Masses 1, 10, 10 and 10 with charges 2, 1, 1 and 1 in a 2D trap, at coupling 0.2

In the 2D continuum (ħ = 1), with no exchange symmetry imposed,
H = p₁²/2 + p₂²/20 + p₃²/20 + p₄²/20 + r₁² + r₂²/2 + r₃²/2 + r₄²/2 + 0.4/r₁₂ + 0.4/r₁₃ + 0.4/r₁₄ + 0.2/r₂₃ + 0.2/r₂₄ + 0.2/r₃₄.
Bound the lowest energy E.

Final and intermediate bounds are rounded outwards (lower ones down, upper ones up), with their coefficients rounded in the safe direction. Gaps come from the printed bounds.

1. No repulsion. Dropping the positive repulsion leaves independent oscillators, so E ≥ (√2 + √10/10 + √10/10 + √10/10) ≥ 2.362.

2. Tangents. By convexity in r², g/r ≥ 3g/(2d) − gr²/(2d³):
d = 1.2: 0.4/r₁₂ ≥ 0.5 − 0.232r₁₂²/2
d = 1.2: 0.4/r₁₃ ≥ 0.5 − 0.232r₁₃²/2
d = 1.2: 0.4/r₁₄ ≥ 0.5 − 0.232r₁₄²/2
d = 1: 0.2/r₂₃ ≥ 0.3 − 0.2r₂₃²/2
d = 1.1: 0.2/r₂₄ ≥ 0.2727 − 0.151r₂₄²/2
d = 1: 0.2/r₃₄ ≥ 0.3 − 0.2r₃₄²/2
The potential is then at least 2.3727 + Σ Kᵢⱼrᵢ·rⱼ/2, with K = [1.304, 0.232, 0.232, 0.232; 0.232, 0.417, 0.2, 0.151; 0.232, 0.2, 0.368, 0.2; 0.232, 0.151, 0.2, 0.417].

3. A sum of squares. For symmetric B and the mass matrix M, Σ ‖(∇ⱼ + (Br)ⱼ)ψ‖²/(2mⱼ) ≥ 0 says that the kinetic energy plus r·BM⁻¹Br/2 is at least Σ Bᵢᵢ/mᵢ. B = [1.13, 0.17, 0.17, 0.17; 0.17, 1.87, 0.45, 0.28; 0.17, 0.45, 1.7, 0.45; 0.17, 0.28, 0.45, 1.87] leaves
K − BM⁻¹B = [0.01843, −0.0043, −0.0043, −0.0043; −0.0043, 0.01032, −0.00215, −0.00287; −0.0043, −0.00215, 0.0096, −0.00215; −0.0043, −0.00287, −0.00215, 0.01032],
which is diagonally dominant, hence nonnegative. Dropping it, E ≥ 2.3727 + (1.13 + 1.87/10 + 1.7/10 + 1.87/10) ≥ 4.046.

4. A Gaussian trial state. In exp(−r·Cr/20), ⟨pᵢ²⟩ = Cᵢᵢ/10, and each Cartesian component has the covariance 5C⁻¹. A component of rᵢⱼ has the variance σ² = 5(C⁻¹ᵢᵢ + C⁻¹ⱼⱼ − 2C⁻¹ᵢⱼ), and ⟨1/rᵢⱼ⟩ = √(π/2)/σ. Take C = [11, 2, 2, 2; 2, 17, 4, 4; 2, 4, 17, 4; 2, 4, 4, 17], whose leading minors are 11, 183, 2899, 44447, with C⁻¹ = [4225, −338, −338, −338; −338, 2899, −520, −520; −338, −520, 2899, −520; −338, −520, −520, 2899]/44447.
Kinetic energy: 0.05(11 + 17/10 + 17/10 + 17/10) = 0.805
Trap: 5(2·4225 + 2899 + 2899 + 2899)/44447 ≤ 1.9290
Repulsion: √(4444.7π)·(0.4/√7800 + 0.4/√7800 + 0.4/√7800 + 0.2/√6838 + 0.2/√6838 + 0.2/√6838) ≤ 2.4630
So E ≤ 0.805 + 1.9290 + 2.4630 = 5.197.

Result: 4.046 ≤ E ≤ 5.197. The gap is 40.6% of the trial energy's rise above step 1, 2.835.

Second case. With no exchange symmetry imposed,
H = p₁²/2 + p₂²/20 + p₃²/20 + p₄²/20 + r₁² + r₂²/2 + r₃²/2 + r₄²/2 + 1/r₁₂ + 1/r₁₃ + 1/r₁₄ + 0.5/r₂₃ + 0.5/r₂₄ + 0.5/r₃₄.

1. No repulsion. As in the last case.

2. Tangents. By convexity in r², g/r ≥ 3g/(2d) − gr²/(2d³):
d = 1.5: 1/r₁₂ ≥ 1 − 0.297r₁₂²/2
d = 1.5: 1/r₁₃ ≥ 1 − 0.297r₁₃²/2
d = 1.5: 1/r₁₄ ≥ 1 − 0.297r₁₄²/2
d = 1.4: 0.5/r₂₃ ≥ 0.5357 − 0.183r₂₃²/2
d = 1.4: 0.5/r₂₄ ≥ 0.5357 − 0.183r₂₄²/2
d = 1.4: 0.5/r₃₄ ≥ 0.5357 − 0.183r₃₄²/2
The potential is then at least 4.6071 + Σ Kᵢⱼrᵢ·rⱼ/2, with K = [1.109, 0.297, 0.297, 0.297; 0.297, 0.337, 0.183, 0.183; 0.297, 0.183, 0.337, 0.183; 0.297, 0.183, 0.183, 0.337].

3. A sum of squares. B = [1.03, 0.24, 0.24, 0.24; 0.24, 1.53, 0.37, 0.37; 0.24, 0.37, 1.53, 0.37; 0.24, 0.37, 0.37, 1.53] leaves
K − BM⁻¹B = [0.03082, −0.00468, −0.00468, −0.00468; −0.00468, 0.01793, −0.00151, −0.00151; −0.00468, −0.00151, 0.01793, −0.00151; −0.00468, −0.00151, −0.00151, 0.01793],
which is diagonally dominant, hence nonnegative. Dropping it, E ≥ 4.6071 + (1.03 + 1.53/10 + 1.53/10 + 1.53/10) ≥ 6.096.

4. A Gaussian trial state. Take C = [9, 3, 3, 3; 3, 13, 2, 3; 3, 2, 12, 3; 3, 3, 3, 14], whose leading minors are 9, 108, 1179, 14571, with C⁻¹ = [1939, −330, −363, −267; −330, 1251, −81, −180; −363, −81, 1368, −198; −267, −180, −198, 1179]/14571.
Kinetic energy: 0.05(9 + 13/10 + 12/10 + 14/10) = 0.645
Trap: 5(2·1939 + 1251 + 1368 + 1179)/14571 ≤ 2.6340
Repulsion: √(1457.1π)·(1/√3850 + 1/√4033 + 1/√3652 + 0.5/√2781 + 0.5/√2790 + 0.5/√2943) ≤ 5.1809
So E ≤ 0.645 + 2.6340 + 5.1809 ≤ 8.460.

Result: 6.096 ≤ E ≤ 8.460. The gap is 38.8% of the trial energy's rise above step 1, 6.098.